A quantum Hall bilayer at total filling 1 of graphene's N = 2 Landau level, with Yukawa repulsion

Spin-polarized electrons, half in each of two infinite planes, are confined to graphene's N = 2 Landau level, at total filling ν = 1, with no tunnelling. Lengths are in magnetic lengths ℓ, and energies in e²/ℓ. The pair potential is v(r) = exp(−0.8r)/r, with transform v̂(k) = 2π/√(k² + 0.64). The level's form factor is F = 1 − (3/4)x + (1/16)x², with x = k². Between the layers it is v_o = v(√(r² + d²)), for separations d = 0.3, 1 and 2. We bound ε, the least interaction energy per particle less the uniform mean field, in this projected model.

Bounds are rounded outwards: lower ones and their terms down, and upper ones (the trial states' energies) up. Gaps and percentages come from the printed numbers.

A particle has on average aₘ ≥ 0 partners of relative angular momentum m in its own layer, and bₘ ≥ 0 in the other. The guiding centres Rⱼ have three nonnegative structure factors s = ⟨|Σⱼσⱼ exp(ik·Rⱼ)|²⟩/N, averaged over angles. In s₊, σ = 1 and the mean density's peak is removed; in s₋, σ = ±1 by layer; and in sₓ, σ flips the layer. With [f] = ∫s f exp(−x/2) dx, x = k² and Laguerre's Lₘ(x),

aₘ = 1 − 2(−1)ᵐ + ([Lₘ]₊ + [Lₘ]₋)/2, bₘ = 1 + ([Lₘ]₊ − [Lₘ]₋)/2, [Lₘ]ₓ = (−1)ᵐ(2 − bₘ).

The last relation holds because swapping a pair's labels is, by the statistics, swapping its positions. Likewise aₘ = 0 for even m. With U_± = F²(v̂ ± v̂_o)/(8π), ε = ε₀ + ([U₊]₊ + [U₋]₋)/2, where ε₀ = −½∫(U₊ + U₋) exp(−x/2) dx = −0.16707, rounded down. Since s ≥ 0, any W ≤ U has [W] ≤ [U], and any Y ≥ 0 has [Y] ≥ 0. A certificate is a W whose moment the constraints bound from below. Interval arithmetic proves each inequality for all x > 0.

d = 0.3.
W₊ = 0.015905L₀ − 0.00002L₁ + 0.010625L₂ + 0.008495L₃ + 0.004195L₄ + 0.00001L₅ − 0.000005L₆ + 0.000005L₇ = 0.03921 − 0.06355x + 0.06141x²/2 − 0.02545x³/6 + 0.004345x⁴/24 − 0.000085x⁵/120 + 0.00003x⁶/720 − 0.000005x⁷/5040 ≤ U₊
W₋ = 0.015935L₀ + 0.00002L₁ + 0.010675L₂ + 0.008555L₃ + 0.004205L₄ − 0.00001L₅ − 0.000145L₆ + 0.000005L₇ = 0.03924 − 0.06297x + 0.0594x²/2 − 0.02255x³/6 + 0.002155x⁴/24 + 0.000775x⁵/120 − 0.00011x⁶/720 − 0.000005x⁷/5040 ≤ U₋
Y = 0.00003L₀ − 0.00004L₁ + 0.00005L₂ − 0.00006L₃ + 0.00001L₄ + 0.00002L₅ + 0.00001L₆ − 0.00001L₇ = 0.00001 − 0.00001x + 0.00007x²/2 − 0.00003x³/6 − 0.00009x⁴/24 + 0.00013x⁵/120 − 0.00006x⁶/720 + 0.00001x⁷/5040 ≥ 0

x | 0.3 | 0.5 | 1 | 1.9 | 4.2 | 9 | 10.4 | 14.7
U₊ | 0.2746 | 0.1659 | 0.0320 | 0.0101 | 0.1891 | 0.0531 | 0.0002 | 1.012
W₊ | 0.0228 | 0.0146 | 0.0023 | 0.0026 | 0.0553 | 0.0256 | −0.0005 | 0.5071
U₋ | 0.0397 | 0.0263 | 0.0061 | 0.0024 | 0.0602 | 0.0231 | 0.0001 | 0.5345
W₋ | 0.0229 | 0.0147 | 0.0023 | 0.0024 | 0.0557 | 0.0229 | −0.0011 | 0.5302
Y | 0.00001 | 0.00001 | 0.00003 | 0.0001 | 0.0001 | 0.0037 | 0.0067 | 0.0135

So [W₊]₊ + [W₋]₋ − [Y]ₓ = 0.08828 − 0.07842ν + 0.01705a₃ + 0.00015b₆ + 0.00001a₇ + 0.00001b₇, and ε ≥ −0.16707 + 0.00493 = −0.16214.

d = 1.
W₊ = 0.02607L₀ − 0.00003L₁ + 0.017035L₂ + 0.013635L₃ + 0.006425L₄ + 0.00002L₅ − 0.00044L₆ + 0.000005L₇ = 0.06272 − 0.09814x + 0.090195x²/2 − 0.03091x³/6 + 0.0001x⁴/24 + 0.002515x⁵/120 − 0.000405x⁶/720 − 0.000005x⁷/5040 ≤ U₊
W₋ = 0.02612L₀ + 0.00003L₁ + 0.017105L₂ + 0.013735L₃ + 0.006445L₄ − 0.00002L₅ − 0.00043L₆ + 0.000005L₇ = 0.06299 − 0.09858x + 0.090435x²/2 − 0.03089x³/6 + 0.00007x⁴/24 + 0.002495x⁵/120 − 0.000395x⁶/720 − 0.000005x⁷/5040 ≤ U₋
Y = 0.00005L₀ − 0.00006L₁ + 0.00007L₂ − 0.0001L₃ + 0.00002L₄ + 0.00004L₅ + 0.00001L₆ − 0.00001L₇ = 0.00002 − 0.00005x + 0.00023x²/2 − 0.00023x³/6 + 0.00002x⁴/24 + 0.00011x⁵/120 − 0.00006x⁶/720 + 0.00001x⁷/5040 ≥ 0

x | 0.1 | 0.5 | 1 | 1.7 | 4.3 | 8.6 | 15.1 | 21.1
U₊ | 0.3543 | 0.1291 | 0.0244 | 0.0018 | 0.1426 | 0.0590 | 0.9895 | 9.148
W₊ | 0.0534 | 0.0243 | 0.0046 | 0.0012 | 0.0936 | 0.0551 | 0.9506 | 6.669
U₋ | 0.1437 | 0.0631 | 0.0138 | 0.0011 | 0.1147 | 0.0536 | 0.9527 | 8.977
W₋ | 0.0536 | 0.0244 | 0.0045 | 0.0011 | 0.0939 | 0.0535 | 0.9519 | 7.026
Y | 0.00002 | 0.00002 | 0.00005 | 0.0001 | 0.00004 | 0.0046 | 0.0238 | 0.0296

So [W₊]₊ + [W₋]₋ − [Y]ₓ = 0.14134 − 0.12544ν + 0.02737a₃ + 0.00001a₇ + 0.00001b₇, and ε ≥ −0.16707 + 0.00795 = −0.15912.

d = 2.
W₊ = 0.02758L₀ − 0.000005L₁ + 0.017985L₂ + 0.014475L₃ + 0.006735L₄ + 0.000005L₅ − 0.000485L₆ + 0.000005L₇ = 0.066295 − 0.10348x + 0.0947x²/2 − 0.03194x³/6 − 0.00034x⁴/24 + 0.0028x⁵/120 − 0.00045x⁶/720 − 0.000005x⁷/5040 ≤ U₊
W₋ = 0.02759L₀ + 0.000005L₁ + 0.018015L₂ + 0.014505L₃ + 0.006745L₄ − 0.000005L₅ − 0.000485L₆ + 0.000005L₇ = 0.066375 − 0.10363x + 0.09478x²/2 − 0.03191x³/6 − 0.00038x⁴/24 + 0.00281x⁵/120 − 0.00045x⁶/720 − 0.000005x⁷/5040 ≤ U₋
Y = 0.00001L₀ − 0.00001L₁ + 0.00003L₂ − 0.00003L₃ + 0.00001L₄ + 0.00001L₅ − 0.00001L₇ = 0.00001 + 0.00002x − 0.00011x²/2 + 0.00024x³/6 − 0.00029x⁴/24 + 0.0002x⁵/120 − 0.00007x⁶/720 + 0.00001x⁷/5040 ≥ 0

x | 0.5 | 0.8 | 1.6 | 4.4 | 8.5 | 8.6 | 15.1 | 15.2
U₊ | 0.1075 | 0.0440 | 0.0003 | 0.1338 | 0.0612 | 0.0564 | 0.9714 | 1.026
W₊ | 0.0257 | 0.0111 | 0.0003 | 0.1028 | 0.0610 | 0.0563 | 0.9666 | 1.020
U₋ | 0.0847 | 0.0367 | 0.0003 | 0.1308 | 0.0609 | 0.0562 | 0.9707 | 1.025
W₋ | 0.0257 | 0.0111 | 0.0002 | 0.1030 | 0.0608 | 0.0560 | 0.9695 | 1.024
Y | 0.00001 | 7×10⁻⁶ | 2×10⁻⁶ | 0.00002 | 0.0013 | 0.0014 | 0.0084 | 0.0083

So [W₊]₊ + [W₋]₋ − [Y]ₓ = 0.1492 − 0.13259ν + 0.02898a₃ + 0.00001a₇ + 0.00001b₇, and ε ≥ −0.16707 + 0.00830 = −0.15877.

Upper bounds come from Hartree–Fock states. In a coherent one every electron is in the layers' even superposition, and in a staggered one each layer has its own shifted copy of the pattern.

State | d = 0.3 | d = 1 | d = 2
coherent uniform occupation | −0.1382 | −0.1069 | −0.0918
staggered stripes | −0.1262 (period 6.6) | −0.1237 (period 5.7) | −0.1233 (period 5.6)
staggered triangular Wigner crystal | −0.1030 | −0.1002 | −0.0995
staggered square Wigner crystal | −0.1079 | −0.1039 | −0.1029
staggered square crystal of 2-particle bubbles | −0.1212 | −0.1212 | −0.1212

Optimized lower bounds follow, first from the pair constraints up to a given m, and last with one group of them left out.

Constraints | d = 0.3 | d = 1 | d = 2 | Time
s ≥ 0 alone | −0.1671 | −0.1671 | −0.1671 | –
m ≤ 1 | −0.1671 | −0.1671 | −0.1671 | 0.07 s
m ≤ 3 | −0.1664 | −0.1660 | −0.1659 | 0.1 s
m ≤ 5 | −0.1629 | −0.1609 | −0.1607 | 0.2 s
m ≤ 7 | −0.1621 | −0.1591 | −0.1587 | 0.2 s
m ≤ 11 | −0.1621 | −0.1590 | −0.1587 | 0.4 s
m ≤ 15 | −0.1621 | −0.1590 | −0.1586 | 0.5 s
m ≤ 19 | −0.1621 | −0.1589 | −0.1585 | 0.8 s
m ≤ 19 without the statistics' zeros | −0.1621 | −0.1599 | −0.1597 | –
m ≤ 18 without aₘ ≥ 0 | −0.1661 | −0.1657 | −0.1657 | –
m ≤ 19 without bₘ ≥ 0 | −0.1621 | −0.1589 | −0.1585 | –
m ≤ 19 without sₓ ≥ 0 | −0.1621 | −0.1589 | −0.1585 | –

With gaps relative to the best trial energy:
At d = 0.3, −0.1621 ≤ ε ≤ −0.1382 (17%).
At d = 1, −0.1589 ≤ ε ≤ −0.1237 (28%), so the coherent uniform state (Halperin's 111) isn't the ground state.
At d = 2, −0.1585 ≤ ε ≤ −0.1233 (29%), so the coherent uniform state (Halperin's 111) isn't the ground state.

The first amplitudes at the relaxations' optima are uncertified, and 0 means under 0.0005.

m | 0 | 1 | 2 | 3 | 4 | 5 | 6 | 7
pseudopotential Vₘ in a layer | 0.197 | 0.0918 | 0.112 | 0.0881 | 0.0552 | 0.0269 | 0.0161 | 0.0104
d = 0.3, Vₘ across | 0.145 | 0.0798 | 0.0813 | 0.0645 | 0.0430 | 0.0251 | 0.0155 | 0.0102
d = 0.3, aₘ | 0 | 1.55 | 0 | 0 | 0 | 4.58 | 0 | 2.46
d = 0.3, bₘ | 0.02 | 2.26 | 0.68 | 2.89 | 0.46 | 0.09 | 0 | 0.11
d = 1, Vₘ across | 0.0730 | 0.0491 | 0.0417 | 0.0330 | 0.0241 | 0.0167 | 0.0115 | 0.00805
d = 1, aₘ | 0 | 1.76 | 0 | 0 | 0 | 3.26 | 0 | 3.65
d = 1, bₘ | 0.002 | 2.22 | 0.08 | 3.83 | 0.15 | 0.76 | 0 | 0
d = 2, Vₘ across | 0.0284 | 0.0214 | 0.0172 | 0.0137 | 0.0106 | 0.00806 | 0.00608 | 0.00459
d = 2, aₘ | 0 | 1.80 | 0 | 0 | 0 | 3.08 | 0 | 3.77
d = 2, bₘ | 0.001 | 2.18 | 0.07 | 3.81 | 0.28 | 0.75 | 0 | 0.11